Certifying the spin gap of a 12-site piece of the triangular lattice in the Hubbard model

The sites, with one orbital each, lie on a triangular grid:

             1
               2
 3   4       5   6
   7   8   9      10
            11  12

The 15 nearest-neighbour bonds are 1–2, 3–4, 5–6, 7–8–9, 11–12, 2–5, 2–6, 3–7, 4–7, 4–8, 5–9, 6–10, 9–11 and 10–12. The Hamiltonian is H = −t Σ hᵢⱼ + U Σ nᵢ↑nᵢ↓, where hᵢⱼ = Σσ (c†ᵢσ cⱼσ + h.c.) hops along a bond. Here t = 1 and U = 6, so energies are in units of t.

For 12 electrons in this finite lattice model, E(S) is the lowest energy with total spin S. Which spin lies lowest, and by how much?

Bounds are rounded outwards (lower ones down, upper ones up). Gaps and ratios come from the rounded numbers.

The one-electron levels are −2.729, −2.438, −1.520, −1.139, −0.441, 0, 0.820, 1 (twice), 1.495, 1.757 and 2.195, so 12 free electrons close a shell below a gap of 0.820. Site by site, the frontier orbitals are (0.29, 0, −0.58, 0, −0.29, 0, 0, 0.58, 0, 0.29, −0.29, 0) at 0 and (0.39, −0.32, 0.42, −0.17, −0.04, −0.09, −0.17, −0.11, 0.44, 0.43, −0.21, −0.26) at 0.820. The odd ring on sites 3, 4 and 7 puts the graph outside Lieb's theorem. The table has the first four of the seven possible spins.

S | multiplets | free electrons | E(S) ≤ (Lanczos vector)
0 | 226,512 | −16.53 | −5.504
1 | 382,239 | −15.71 | −5.228
2 | 196,625 | −14.27 | −4.779
3 | 44,044 | −12.13 | −3.966

The trial states suggest Δ = E(1) − E(0) ≈ 0.276, but a positive lower bound on Δ needs a lower bound on E(1) above −5.504. We minimize ⟨H⟩ over moments for which ⟨A†B⟩ is a positive semidefinite matrix, and verify the dual solution in interval arithmetic. The sector enters as ⟨A†Z⟩ = 0 for Z = Σnᵢ − 12 and the total Sᶻ − S and S⁺, which annihilate a multiplet's top state. Moments are averaged over the symmetry (4↔7). Rung 0 draws A and B from 1, cᵢσ, nᵢ, nᵢ↑nᵢ↓, cᵢ↑cᵢ↓ and the spins Sᵢ, and each later rung adds a family, all together with adjoints, spin-rotated images and i ↔ j.

rung | added | moments | seconds | E(0) ≥ | E(1) ≥ | Δ ≥ | Δ ≤
0 | – | 413 and 758 | 0.4 | −15.780 | −15.447 | −9.943 | 10.552
1 | nᵢ↓cᵢ↑ on the 12 sites | 580 and 1092 | 0.7 | −7.371 | −6.999 | −1.495 | 2.143
2 | Sᶻᵢcⱼ↑ + S⁻ᵢcⱼ↓ on the 15 bonds | 1311 and 2613 | 7.0 | −6.059 | −5.885 | −0.381 | 0.831
3 | Sᵢ×Sⱼ on the 15 bonds | 1382 and 2860 | 9.2 | −5.995 | −5.818 | −0.314 | 0.767

No rung proves Δ > 0: the last leaves 0.590 between the bounds on E(1), which is 2.1 times the expected gap. The differences of each rung's two lower bounds, 0.372, 0.174 and 0.177 from rung 1 on, are only estimates. At rung 1, a rotation-invariant mixture with only ⟨S²⟩ ≥ 2 has 580 moments and gives E(1) ≥ −7.371, a loss of 0.372. Keeping Sᶻ = 1 but dropping the condition on S⁺ gives −6.999, with no loss at these digits.

Some uncertified moments at rung 3, beside the symmetry-averaged trial states', are:

moment | S = 0, optimum | S = 0, trial | S = 1, optimum | S = 1, trial
⟨Sᶻ₁⟩ | 0.000 | 0.000 | 0.166 | 0.098
⟨Sᶻ₂⟩ | 0.000 | 0.000 | −0.017 | −0.058
⟨Sᶻ₃⟩ | 0.000 | 0.000 | 0.107 | 0.078
⟨Sᶻ₄⟩ | 0.000 | 0.000 | 0.168 | 0.238
⟨Sᶻ₅⟩ | 0.000 | 0.000 | 0.116 | 0.165
⟨Sᶻ₆⟩ | 0.000 | 0.000 | 0.026 | −0.017
⟨Sᶻ₈⟩ | 0.000 | 0.000 | 0.084 | 0.126
⟨Sᶻ₉⟩ | 0.000 | 0.000 | 0.013 | −0.027
⟨h₁₂⟩ | 1.009 | 1.067 | 0.905 | 1.030
⟨h₂₅⟩ | 0.557 | 0.408 | 0.602 | 0.476
⟨h₂₆⟩ | 0.487 | 0.394 | 0.548 | 0.385
⟨h₃₄⟩ | 0.672 | 0.707 | 0.658 | 0.707
⟨h₄₇⟩ | 0.418 | 0.051 | 0.376 | 0.050
⟨h₄₈⟩ | 0.631 | 0.666 | 0.620 | 0.556
⟨h₅₆⟩ | 0.767 | 0.748 | 0.687 | 0.695
⟨h₅₉⟩ | 0.803 | 0.816 | 0.764 | 0.678
electrons per orbital at −0.441 | 1.438 | 1.433 | 1.367 | 1.397
electrons per orbital at 0.000 | 1.152 | 0.996 | 1.115 | 0.999
electrons per orbital at 0.820 | 0.546 | 0.526 | 0.599 | 0.536
electrons per orbital at 1.000 | 0.616 | 0.737 | 0.654 | 0.761

For other values of U the first rungs give these lower bounds on Δ.

U | E(0) ≤ | E(1) ≤ | difference | rung 1 | rung 2
−8 | −52.688 | −47.901 | 4.787 | 2.553 | 2.952
−2 | −23.583 | −22.359 | 1.224 | 0.559 | 0.686
1 | −13.595 | −12.908 | 0.687 | 0.398 | 0.562
2 | −11.064 | −10.583 | 0.481 | −0.306 | 0.165
4 | −7.464 | −7.214 | 0.250 | −1.299 | −0.347
8 | −4.307 | −4.068 | 0.239 | −1.447 | −0.342
16 | −2.261 | −2.133 | 0.128 | −0.972 | −0.187